Chiral XY chain in the potential 1.5(1 − cos x) + 0.4(1 − cos 3x)

An infinite classical chain has planar spins at angles xᵢ, and H = Σ [W(xᵢ₊₁ − xᵢ) + V(xᵢ)], with W(d) = 1 − cos(d − a) and V(x) = 1.5(1 − cos x) + 0.4(1 − cos 3x). Bound the least energy per site, E₀, over all configurations and mean twists, for a = 50°, 70°, 95°, 120°, 150° and 175°.

Bounds are rounded outwards (lower ones down, upper ones up). Gaps come from the printed bounds.

Give the link from x to y the energy W(y − x) + (V(x) + V(y))/2 + u(y) − u(x). For any bounded u the last two terms telescope, so the cheapest link bounds E₀ from below. The symmetry (x, y) → (−y, −x) allows an odd u, so take u = Σ bₘ sin mx, with m = 1 to n. A linear program chooses the bₘ, and interval arithmetic on a refined grid, with a bound on the curvature between its points, proves each minimum. By periodicity only |y − x − a| ≤ π matters.

For a = 50°, the trial state, from a search of periodic ones, has every x = 0°. It gives E₀ ≤ 0.35722, while states with mean steps of 51.4° and 72° lie 181% and 254% higher (such comparisons use unrounded energies, and omit rivals with periods over 7 sites, which can lie closer or slightly lower). With u = 0 a cheapest link runs from about −11° to 11°, and changes sin x by 0.38, which a chain cannot do on average. Percentages are relative to the upper bound.

n | bₘ | lower bound | gap
0 | – | 0.209 | 41%
1 | 0.78 | 0.35716 | 0.017%

For a = 70°, the trial state has every x = 0°. It gives E₀ ≤ 0.65798, while states with mean steps of 51.4° and 60° lie 62% and 72% higher. With u = 0 a cheapest link runs from about −15° to 15°, and changes sin x by 0.52.

n | bₘ | lower bound | gap
0 | – | 0.402 | 39%
1 | 0.95 | 0.65794 | 0.0061%

For a = 95°, the trial state has every x = 0°. It gives E₀ ≤ 1.08716, while states with mean steps of 51.4° and 60° lie 13% and 15% higher. With u = 0 a cheapest link runs from about −21° to 21°, and changes sin x by 0.72.

n | bₘ | lower bound | gap
0 | – | 0.716 | 34%
1 | 0.696 | 1.0502 | 3.4%
2 | 0.75, 0.12 | 1.08713 | 0.0028%

For a = 120°, the trial state takes x = 0°, 106.8°, 253.2° and repeats 360° further on, a mean step of 120°. It gives E₀ ≤ 1.40261, while states with mean steps of 102.9° and 90° lie 0.15% and 0.28% higher. With u = 0 a cheapest link runs from about −101° to 5°, and changes sin x by 1.1.

n | bₘ | lower bound | gap
0 | – | 1.023 | 27%
1 | 0.395 | 1.3727 | 2.1%
2 | 0.396, 0.023 | 1.39535 | 0.52%
3 | 0.3944, 0.0007, 0.0179 | 1.39760 | 0.36%
5 | not listed | 1.40005 | 0.18%

For a = 150°, the trial state takes x = 0°, 106.2°, 253.8° and repeats 360° further on, a mean step of 120°. It gives E₀ ≤ 1.53142, while states with mean steps of 144° and 154.3° lie 0.74% and 1.2% higher. With u = 0 a cheapest link runs from about −112° to 11°, and changes sin x by 1.1.

n | bₘ | lower bound | gap
0 | – | 1.203 | 21%
1 | 0.256 | 1.4687 | 4.1%
2 | 0.2285, −0.0682 | 1.4783 | 3.5%
3 | 0.252, −0.082, 0.052 | 1.5059 | 1.7%
5 | not listed | 1.52692 | 0.29%
8 | not listed | 1.53137 | 0.0033%

For a = 175°, the trial state takes x = −16.6°, 120.9° and repeats 360° further on, a mean step of 180°. It gives E₀ ≤ 1.50308, while states with mean steps of 154.3° and 205.7° lie 5.7% and 7.8% higher. With u = 0 a cheapest link runs from about −120° to 16°, and changes sin x by 1.1.

n | bₘ | lower bound | gap
0 | – | 1.4429 | 4.0%
1 | 0.051 | 1.50017 | 0.19%

The lower bounds took 4 s.